A Delsarte–Yudin test of an eigenspace embedding of the Brouwer–Haemers graph with all antipodes as a ground state of −ln r on S¹⁹

N = 162 classical particles lie on the unit sphere in ℝ²⁰, and r is the chord between two. The energy E sums −ln r over all 13041 pairs, and E₀ is its minimum. The candidate is the vertices of the Brouwer–Haemers graph, which is distance-regular with intersection array {20, 18; 1, 6}, projected on the eigenspace −7 of its adjacency matrix and normalized, together with their negatives.

Bounds are rounded outwards (lower ones down, upper ones up). Unlike other decimals, differences from a bound (also as percentages) use its printed value, and shares of the slack are rounded so that they add up.

A vertex has 20, 60 others at graph distances 1, 2. The eigenvalue equation for the inner products t_i at distance i reads 20t₁ = −7, 1 + t₁ + 18t₂ = −7t₁, so they are −7/20, 1/10. Their squares sum to 81/20 over all vertices, which confirms the dimension 81/(81/20) = 20. The negatives repeat each count with the opposite sign.

With t = x·y = 1 − r²/2, a pair has f(t) = −½ ln(2 − 2t). The zonal polynomials of S¹⁹ are P₁ = t, P₂ = (20t² − 1)/19, P₃ = (22t³ − 3t)/19, P₄ = (176t⁴ − 44t² + 1)/133, … Decimals are calculated from unrounded values, and then rounded.
t | partners n | f | P₂ | P₃ | P₄
−1 | 1 | −0.6931472 | 1 | −1 | 1
−7/20 | 20 | −0.4966259 | 29/380 | 427/76000 | −0.013150
−1/10 | 60 | −0.3942287 | −4/95 | 139/9500 | 19/4375
1/10 | 60 | −0.2938933 | −4/95 | −139/9500 | 19/4375
7/20 | 20 | −0.1311821 | 29/380 | −427/76000 | −0.013150
So E/N = ½ Σ n f = −27.26831. The candidate's structure factors S_k = 1 + Σ n P_k are S₁ = 0, S₂ = 0, S₃ = 0, S₄ = 9477/4750, so it's a 3-design. Any configuration's S_k are sums of squares, and for h = Σ c_k P_k,
2E/N = 162c₀ − h(1) + Σ n (f − h) + Σ_(k≥1) c_k S_k.
A bound needs h ≤ f and c₁, c₂, … ≥ 0.

In an ideal 3-design, the 161 partners would have Σt = −1, Σt² = 71/10, Σt³ = −1. Gauss quadrature puts them at the roots of 1410t² + 190t − 61, that is at −0.286, 0.1513, with weights 57.98, 103.02. Let h touch f nearby. The divided differences of f at −2/7, −2/7, 1/7, 1/7 are
order 0: −0.4722308, −0.4722308, −0.2694983, −0.2694983
order 1: 0.3888889, 0.4730426, 0.5833333
order 2: 0.1963587, 0.257345
order 3: 0.1423013
Newton's products expand as
t + 2/7 = 2/7 + P₁
(t + 2/7)² = 129/980 + (4/7) P₁ + (19/20) P₂
(t + 2/7)²(t − 1/7) = 67/6860 + (3/22) P₁ + (57/140) P₂ + (19/22) P₃
So h = −0.3338827 + 0.5204986 P₁ + 0.2444777 P₂ + 0.1228966 P₃. The slack f − h = (t + 2/7)²(t − 1/7)² f⁽⁴⁾(ξ)/24 is nonnegative, like every derivative of f. Hence E₀/N ≥ (162c₀ − h(1))/2 ≈ (162 × (−0.3338827) − 0.5539902)/2, and
−27.3215 ≤ E₀/N ≤ −27.2683.

These bounds differ by 0.0532, which is 12% of the 0.456 saved over random positions. Of the slack, 37.3% comes from t = −1, 1.6% from t = −7/20, 11.2% from t = −1/10, 1.8% from t = 1/10 and 48.1% from t = 7/20. The candidate is not a ground state: numerical descent reaches a verified E/N ≤ −27.3123, which is below the candidate's E/N by 0.0440, or 83% of the gap. So −27.3215 ≤ E₀/N ≤ −27.3123.

Lower degrees give −28.15 (degree 1, contacts at −0.006) and −27.60 (degree 2, contacts at −1, 0.038).